Squares of differential operators for a quartic dispersion

(a) On the line, with p = −i d/dx, let H = p⁴ + 4p² + 2x⁴ + 4x². Enclose E₀, the infimum of ⟨H⟩.
(b) As in (a), with H = p⁴ + 4p² + 3x⁴ + 4x².
(c) As in (a), with H = p⁴ + 4p² + 6x⁴ + 4x².

Bounds are rounded outwards (lower ones down, upper ones up). Gaps and percentages come from the rounded numbers as printed.

(a) H is real, so take ψ real. Products are reduced by parts: ∫fψψ′ = −½∫f′ψ², ∫fψ′ψ″ = −½∫f′ψ′² and ∫fψψ″ = ∫(½f″ψ² − fψ′²).

The squares
  ‖ψ″ + (1/2)ψ‖² = ⟨p⁴ − p² + 1/4⟩
  2‖x²ψ − (1/4)ψ‖² = ⟨2x⁴ − x² + 1/8⟩
  5‖ψ′ + xψ‖² = ⟨5p² + 5x² − 5⟩
add up to ⟨H − 37/8⟩, so E₀ ≥ 37/8 = 4.625.

Mixing xψ′ into the squares does better:
  ‖ψ″ + (7/5)x²ψ + (33/20)xψ′ + (4/5)ψ‖² = ⟨p⁴ − (31/400)px²p − (13/4)p² + (49/25)x⁴ − (469/100)x² + 53/25⟩
  (1/25)‖x²ψ + xψ′ − (1/2)ψ‖² = ⟨(1/25)px²p + (1/25)x⁴ − (4/25)x² + 3/100⟩
  (3/80)‖xψ′‖² = ⟨(3/80)px²p⟩
  (29/4)‖ψ′ + (32/29)xψ‖² = ⟨(29/4)p² + (256/29)x² − 8⟩
  (13/580)‖xψ‖² = ⟨(13/580)x²⟩
These add up to ⟨H − 117/20⟩, so E₀ ≥ 117/20 = 5.85.

The state e^(−x²/2) has ⟨p⁴⟩ = 3/4, ⟨p²⟩ = 1/2, ⟨x⁴⟩ = 3/4 and ⟨x²⟩ = 1/2, so E₀ ≤ 3/4 + 2 + 3/2 + 2 = 25/4 = 6.25.

The state (1 + x²/3)e^(−5x²/6) has ⟨p⁴⟩ = 1475/1476, ⟨p²⟩ = 145/246, ⟨x⁴⟩ = 423/820 and ⟨x²⟩ = 35/82, so E₀ ≤ 1475/1476 + 290/123 + 423/410 + 70/41 = 44989/7380 < 6.097.

So 5.850 ≤ E₀ ≤ 6.097, a gap of 4.1% of the height above the least value of H's Weyl symbol (6.06). Numerically (uncertified) E₀ ≈ 6.0567. On the same scale the lower bounds 4.625 and 5.850 miss it by 24% and 3.4%, and the upper bounds 6.250 and 6.097 by 3.2% and 0.67%.

(b) The squares
  ‖ψ″ + (1/2)ψ‖² = ⟨p⁴ − p² + 1/4⟩
  3‖x²ψ − (1/2)ψ‖² = ⟨3x⁴ − 3x² + 3/4⟩
  5‖ψ′ + (23/20)xψ‖² = ⟨5p² + (529/80)x² − 23/4⟩
  (31/80)‖xψ‖² = ⟨(31/80)x²⟩
add up to ⟨H − 19/4⟩, so E₀ ≥ 19/4 = 4.75.

Mixing xψ′ into the squares does better:
  ‖ψ″ + (43/25)x²ψ + (46/25)xψ′ + (21/25)ψ‖² = ⟨p⁴ − (34/625)px²p − (88/25)p² + (1849/625)x⁴ − (4128/625)x² + 13/5⟩
  (26/625)‖x²ψ + (11/13)xψ′ − (14/13)ψ‖² = ⟨(242/8125)px²p + (26/625)x⁴ − (122/625)x² + 28/325⟩
  (8/325)‖xψ′ + (1/2)ψ‖² = ⟨(8/325)px²p − 2/325⟩
  (188/25)‖ψ′ + (225/188)xψ‖² = ⟨(188/25)p² + (2025/188)x² − 9⟩
  (27/940)‖xψ‖² = ⟨(27/940)x²⟩
These add up to ⟨H − 158/25⟩, so E₀ ≥ 158/25 = 6.32.

The state e^(−2x²/3) has ⟨p⁴⟩ = 4/3, ⟨p²⟩ = 2/3, ⟨x⁴⟩ = 27/64 and ⟨x²⟩ = 3/8, so E₀ ≤ 4/3 + 8/3 + 81/64 + 3/2 = 433/64 < 6.77.

The state (1 + x²/2)e^(−x²) has ⟨p⁴⟩ = 105/83, ⟨p²⟩ = 55/83, ⟨x⁴⟩ = 537/1328 and ⟨x²⟩ = 127/332, so E₀ ≤ 105/83 + 220/83 + 1611/1328 + 127/83 = 8843/1328 < 6.66.

So 6.32 ≤ E₀ ≤ 6.66, a gap of 5.2% of the height above the least value of H's Weyl symbol (6.57). Numerically (uncertified) E₀ ≈ 6.570. On the same scale the lower bounds 4.75 and 6.32 miss it by 28% and 3.8%, and the upper bounds 6.77 and 6.66 by 3.0% and 1.4%.

(c) The squares
  ‖ψ″ + (2/3)ψ‖² = ⟨p⁴ − (4/3)p² + 4/9⟩
  6‖x²ψ − (4/9)ψ‖² = ⟨6x⁴ − (16/3)x² + 32/27⟩
  (16/3)‖ψ′ + (21/16)xψ‖² = ⟨(16/3)p² + (147/16)x² − 7⟩
  (7/48)‖xψ‖² = ⟨(7/48)x²⟩
add up to ⟨H − 145/27⟩, so E₀ ≥ 145/27 > 5.37.

Mixing xψ′ into the squares does better:
  ‖ψ″ + (61/25)x²ψ + (11/5)xψ′ + (23/25)ψ‖² = ⟨p⁴ − (1/25)px²p − (101/25)p² + (3721/625)x⁴ − (7259/625)x² + 2314/625⟩
  (29/625)‖x²ψ + (20/29)xψ′ − (3/29)ψ‖² = ⟨(16/725)px²p + (29/625)x⁴ − (66/625)x² + 69/18125⟩
  (13/725)‖xψ′ + (14/13)ψ‖² = ⟨(13/725)px²p + 14/9425⟩
  (201/25)‖ψ′ + (281/201)xψ‖² = ⟨(201/25)p² + (78961/5025)x² − 281/25⟩
  (32/5025)‖xψ‖² = ⟨(32/5025)x²⟩
These add up to ⟨H − 2448/325⟩, so E₀ ≥ 2448/325 > 7.53.

The state e^(−3x²/4) has ⟨p⁴⟩ = 27/16, ⟨p²⟩ = 3/4, ⟨x⁴⟩ = 1/3 and ⟨x²⟩ = 1/3, so E₀ ≤ 27/16 + 3 + 2 + 4/3 = 385/48 < 8.03.

The state (1 + x²/2)e^(−x²) has ⟨p⁴⟩ = 105/83, ⟨p²⟩ = 55/83, ⟨x⁴⟩ = 537/1328 and ⟨x²⟩ = 127/332, so E₀ ≤ 105/83 + 220/83 + 1611/664 + 127/83 = 5227/664 < 7.88.

So 7.53 ≤ E₀ ≤ 7.88, a gap of 4.5% of the height above the least value of H's Weyl symbol (7.78). Numerically (uncertified) E₀ ≈ 7.783. On the same scale the lower bounds 5.37 and 7.53 miss it by 31% and 3.3%, and the upper bounds 8.03 and 7.88 by 3.2% and 1.2%.